Exactly solvable pieces for the spin-1 Heisenberg model on a five-coordinated tetragonal net, J = (1/2, 1, −1)

Spins 1 sit on an infinite five-coordinated tetragonal net. Its 3D cell has four sites (A1 to A4), and A3(1,0,0) is A3 shifted by (1,0,0) cells. Each cell's ten bonds form three symmetry classes:
class 1, J₁ = 1/2: A1–A2, A1–A4, A2–A3, A3–A4 (making squares)
class 2, J₂ = 1: A1–A3(1,0,0), A2–A4(0,1,0) (making dimers)
class 3, J₃ = −1: A1–A2(0,0,−1), A1–A4(−1,0,−1), A2–A3(0,1,1), A3–A4(−1,−1,−1) (making squares)
H = Σ J Sᵢ·Sⱼ counts each bond once, with ħ = 1. Bound the ground-state energy per site, e.

Decimal bounds are rounded outwards (lower ones down, upper ones up). Gaps and percentages come from the printed numbers.

Let cₖ be the mean of ⟨S·S⟩ over class k. The classes have 1, 1/2 and 1 bonds per site, so e = (1/2)c₁ + (1/2)c₂ − c₃. An operator inequality on a small piece, averaged over its symmetry copies, constrains c₁, c₂ and c₃ in any state. Minimizing e under such constraints gives a lower bound. A piece's sites are numbered as listed, and a sum of spins shares its letter with its quantum number.

Single bonds allow −2 ≤ c₁, c₂, c₃ ≤ 1, so e ≥ −3, with the optimum c = (−2, −2, 1).

Stars.
(a) On the two-arm star {A1, A2, A3(1,0,0)}, K = S₂+S₃ and T = S₁+K give S₁·K = (1/2)T(T+1) − (1/2)K(K+1) − 1, with minimum −3 at (K, T) = (2, 1) (next −2 at (1, 0), then −1 at (1, 1) and (2, 2)). Its bonds 1–2 (class 1) and 1–3 (class 2) give c₁ + c₂ ≥ −3, which the last optimum's −4 violates.
By c₃ ≤ 1 and (a), e = (−c₃) + (1/2)(c₁ + c₂) ≥ −1 − 3/2 = −5/2, now at c = (−1, −2, 1).

Complete multipartite pieces.
(b) On the square {A1, A3, A2, A4} (opposite corners first), K = S₁+S₂, L = S₃+S₄ and T = K+L give K·L = (1/2)T(T+1) − (1/2)L(L+1) − (1/2)K(K+1), with minimum −6 at (K, L, T) = (2, 2, 0) (next −5 at (2, 2, 1)). Its four bonds of class 1 give 4c₁ ≥ −6, which the last optimum's −4 satisfies.
They gain nothing, as c = (−1, −2, 1) still satisfies both inequalities kept for these pieces. The other is 4c₃ ≥ −6, from equal weights on the square {A1, A3(0,1,0), A2(0,0,−1), A4(−1,0,−1)} (opposite corners first).

Trial states give upper bounds.
Point the spins in a plane, with A1 at 0°, A2 at 120°, A3 at 0°, A4 at 240°, and turn them by 150°, 30° and 90° per cell along the three axes. Then c₁ = cos 120°, c₂ = cos 150° and c₃ = (1/2)cos 0° + (1/2)cos 30°, so e ≤ −1.6160.
Put A4 down and A1, A2 and A3 up, reversing with each step along the first axis. Then 2 of 4, 2 of 2 and 0 of 4 bonds are antiparallel, so c = (0, −1, 1) and e ≤ −3/2 = −1.5.
On each antiparallel bond of class 2, with i up and j down, now apply exp(−2iθ SˣᵢSʸⱼ), and write s = sin θ, u = cos θ. These gates commute, and a partner of spin S shortens a site's mean spin by u^(2S). Summing 2S over a site's partners gives m = 2. With g = uᵐ⁻¹, a gated bond's ⟨S·S⟩ is multiplied by gᵢgⱼ + s(gᵢ + gⱼ), and any other's by u^(2S) for each partner that its ends don't share:
  c₁ = 0
  c₂ = −u² − 2su
  c₃ = u⁴
At s = 0.19, c ≈ (0, −1.33698, 0.92910) and e ≤ −1.5975.

Each row keeps the pieces above it, except in the last column. Gaps run from the exact fractions above to the −1.6160 of the coplanar state, relative to its magnitude.
pieces added | inequalities kept for these pieces (the strongest for each left side) | e ≥ | gap | e ≥ from these and single bonds
single bonds | 6 | −3.0000 | 86% | −3.0000
stars | 13 | −2.5000 | 55% | −2.5000
complete multipartite pieces | 2 | −2.5000 | 55% | −2.7500
The last column also rests on:
  for complete multipartite pieces, e = (1/2)c₂ + (−c₃) + (1/8)(4c₁) ≥ −1 − 1 − 3/4 = −11/4
Of the inequalities kept in all rows together, twelve aren't printed above, as no bound in the table needs them.

So −2.5000 ≤ e ≤ −1.6160. The coplanar state, with c ≈ (−0.5, −0.8660, 0.9330), leaves slack 0.0670 in c₃ ≤ 1 and 1.6340 in (a). Multiplied by 1 and 1/2, that is 8% and 92% of the gap of 0.8840. With e ≤ −1.6160, single bonds and the lettered inequalities force −1.500 ≤ c₁ ≤ 0.768; c₂ ≤ 0.268; c₃ ≥ 0.116.

Varying J₁ alone also uses:
  2c₁ + c₂ ≥ −4, from equal weights on the three-arm star {A1, A2, A4, A3(1,0,0)}
The bound is then a broken line:
J₁ | optimal c | e ≥
0 to 1 | (−1, −2, 1) | −2 − J₁
1 to 2 | (−3/2, −1, 1) | −3/2 − (3/2)J₁